Local energies for the three-state quantum Potts model on the complete bipartite graph of 3 + 3 sites

The bonds ⟨ij⟩ are 1–4, 1–5, 1–6, 2–4, 2–5, 2–6, 3–4, 3–5, 3–6. Each site has one of three colours. A bond with equal colours has energy J, and each change of one site's colour has amplitude −h. Enclose the lowest eigenvalue E₀ for
  (a) J = 2; h = 1
  (b) J = −2; h = 3

Bounds are rounded outwards (lower ones down, upper ones up). Percentages come from the rounded numbers as printed.

(a) No off-diagonal element is positive, so by Perron–Frobenius some ground state is nonnegative and has every symmetry. Up to the site permutations (1 4 2 5 3 6) and (1 2), and renaming the colours, the amplitudes (with their weights) are ψ₁ on AAAAAA (3), ψ₂ on AAAAAB (36), ψ₃ on AAAABB (36), ψ₄ on AAAABC (36), ψ₅ on AAABBB (6), ψ₆ on AAABBC (36), ψ₇ on AABAAB (54), ψ₈ on AABAAC (54), ψ₉ on AABABB (54), ψ₁₀ on AABABC (216), ψ₁₁ on AABACC (108), ψ₁₂ on AABBCC (54), ψ₁₃ on ABCABC (36). The weight w counts the configurations that share an amplitude. H is symmetric for the squared norm Σ wψ², and ⟨H⟩ = Σ wψ(Hψ)/Σ wψ². On the amplitudes, H acts as
  (Hψ)₁ = 18ψ₁ − 12ψ₂
  (Hψ)₂ = −ψ₁ + 11ψ₂ − 2ψ₃ − 2ψ₄ − 3ψ₇ − 3ψ₈
  (Hψ)₃ = −2ψ₂ + 6ψ₃ − 2ψ₄ − ψ₅ − ψ₆ − 3ψ₉ − 3ψ₁₁
  (Hψ)₄ = −2ψ₂ − 2ψ₃ + 6ψ₄ − 2ψ₆ − 6ψ₁₀
  (Hψ)₅ = −6ψ₃ − 6ψ₆
  (Hψ)₆ = −ψ₃ − 2ψ₄ − ψ₅ − 2ψ₆ − 3ψ₁₁ − 3ψ₁₂
  (Hψ)₇ = −2ψ₂ + 10ψ₇ − 2ψ₈ − 4ψ₉ − 4ψ₁₀
  (Hψ)₈ = −2ψ₂ − 2ψ₇ + 8ψ₈ − 4ψ₁₀ − 4ψ₁₁
  (Hψ)₉ = −2ψ₃ − 4ψ₇ + 8ψ₉ − 4ψ₁₀ − 2ψ₁₁
  (Hψ)₁₀ = −ψ₄ − ψ₇ − ψ₈ − ψ₉ + 3ψ₁₀ − 2ψ₁₁ − ψ₁₂ − 2ψ₁₃
  (Hψ)₁₁ = −ψ₃ − ψ₆ − 2ψ₈ − ψ₉ − 4ψ₁₀ + 4ψ₁₁ − 3ψ₁₂
  (Hψ)₁₂ = −2ψ₆ − 4ψ₁₀ − 6ψ₁₁ + 2ψ₁₂
  (Hψ)₁₃ = −12ψ₁₀ + 6ψ₁₃
The row sums are 6, 0, −6, −6, −12, −12, −2, −4, −4, −6, −8, −10, −6, so E₀ ≥ −12 (Gershgorin).

For any positive ψ, the lowest level is a weighted average of the entry-by-entry ratios Hψ/ψ, as the overlap of ψ with that nonnegative ground state shows. So the least ratio is a lower bound (Barta), while ⟨H⟩ is an upper bound. ψ = (1, 2, 3, 3, 6, 6, 2, 2, 2, 2, 3, 4, 2) gives Hψ = (−6, −3, −19, −16, −54, −48, −4, −12, −12, −17, −23, −30, −12), with ratios of about −6, −1.5, −6.33, −5.33, −9, −8, −2, −6, −6, −8.5, −7.67, −7.5, −6. The least gives E₀ ≥ −9, and ⟨H⟩ = (−18 − 216 − 2052 − 1728 − 1944 − 10368 − 432 − 1296 − 1296 − 7344 − 7452 − 6480 − 864)/(3 + 144 + 324 + 324 + 216 + 1296 + 216 + 216 + 216 + 864 + 972 + 864 + 144) ≤ −7.1546.

ψ = (2, 4, 8, 7, 20, 18, 4, 5, 5, 6, 9, 12, 6) gives Hψ = (−12, −15, −54, −54, −156, −141, −22, −36, −34, −45, −65, −90, −36), with ratios of about −6, −3.75, −6.75, −7.71, −7.8, −7.83, −5.5, −7.2, −6.8, −7.5, −7.22, −7.5, −6. The least gives E₀ ≥ −47/6 ≥ −7.8334, and ⟨H⟩ = (−72 − 2160 − 15552 − 13608 − 18720 − 91368 − 4752 − 9720 − 9180 − 58320 − 63180 − 58320 − 7776)/(12 + 576 + 2304 + 1764 + 2400 + 11664 + 864 + 1350 + 1350 + 7776 + 8748 + 7776 + 1296) = −4899/665 ≤ −7.3669.

Hence −7.8334 ≤ E₀ ≤ −7.3669, a gap of 6.3% of the trial energy's depth below the best unsymmetrized configuration (at 0). Numerically (uncertified) E₀ ≈ −7.4085, so the lower bound has 91% of the slack.

(b) Now
  (Hψ)₁ = −18ψ₁ − 36ψ₂
  (Hψ)₂ = −3ψ₁ − 15ψ₂ − 6ψ₃ − 6ψ₄ − 9ψ₇ − 9ψ₈
  (Hψ)₃ = −6ψ₂ − 6ψ₃ − 6ψ₄ − 3ψ₅ − 3ψ₆ − 9ψ₉ − 9ψ₁₁
  (Hψ)₄ = −6ψ₂ − 6ψ₃ − 6ψ₄ − 6ψ₆ − 18ψ₁₀
  (Hψ)₅ = −18ψ₃ − 18ψ₆
  (Hψ)₆ = −3ψ₃ − 6ψ₄ − 3ψ₅ − 6ψ₆ − 9ψ₁₁ − 9ψ₁₂
  (Hψ)₇ = −6ψ₂ − 10ψ₇ − 6ψ₈ − 12ψ₉ − 12ψ₁₀
  (Hψ)₈ = −6ψ₂ − 6ψ₇ − 8ψ₈ − 12ψ₁₀ − 12ψ₁₁
  (Hψ)₉ = −6ψ₃ − 12ψ₇ − 8ψ₉ − 12ψ₁₀ − 6ψ₁₁
  (Hψ)₁₀ = −3ψ₄ − 3ψ₇ − 3ψ₈ − 3ψ₉ − 15ψ₁₀ − 6ψ₁₁ − 3ψ₁₂ − 6ψ₁₃
  (Hψ)₁₁ = −3ψ₃ − 3ψ₆ − 6ψ₈ − 3ψ₉ − 12ψ₁₀ − 4ψ₁₁ − 9ψ₁₂
  (Hψ)₁₂ = −6ψ₆ − 12ψ₁₀ − 18ψ₁₁ − 2ψ₁₂
  (Hψ)₁₃ = −36ψ₁₀ − 6ψ₁₃
The row sums are −54, −48, −42, −42, −36, −36, −46, −44, −44, −42, −40, −38, −42, so E₀ ≥ −54.

ψ = (5, 4, 3, 3, 3, 3, 4, 4, 4, 3, 3, 3, 3) gives Hψ = (−234, −183, −141, −132, −108, −108, −172, −152, −152, −135, −129, −114, −126), with ratios −46.8, −45.75, −47, −44, −36, −36, −43, −38, −38, −45, −43, −38, −42. The least gives E₀ ≥ −47, and ⟨H⟩ = (−3510 − 26352 − 15228 − 14256 − 1944 − 11664 − 37152 − 32832 − 32832 − 87480 − 41796 − 18468 − 13608)/(75 + 576 + 324 + 324 + 54 + 324 + 864 + 864 + 864 + 1944 + 972 + 486 + 324) ≤ −42.1666.

ψ = (20, 14, 10, 10, 8, 8, 13, 11, 11, 10, 9, 8, 10) gives Hψ = (−864, −606, −432, −432, −324, −315, −532, −478, −478, −423, −381, −346, −420), with ratios of about −43.2, −43.29, −43.2, −43.2, −40.5, −39.375, −40.92, −43.45, −43.45, −42.3, −42.33, −43.25, −42. The least gives E₀ ≥ −478/11 ≥ −43.4546, and ⟨H⟩ = (−51840 − 305424 − 155520 − 155520 − 15552 − 90720 − 373464 − 283932 − 283932 − 913680 − 370332 − 149472 − 151200)/(1200 + 7056 + 3600 + 3600 + 384 + 2304 + 9126 + 6534 + 6534 + 21600 + 8748 + 3456 + 3600) ≤ −42.4556.

Hence −43.4546 ≤ E₀ ≤ −42.4556, a gap of 4.1% of the trial energy's depth below the best unsymmetrized configuration (at −18). Numerically E₀ ≈ −42.4804, so the lower bound has 98% of the slack.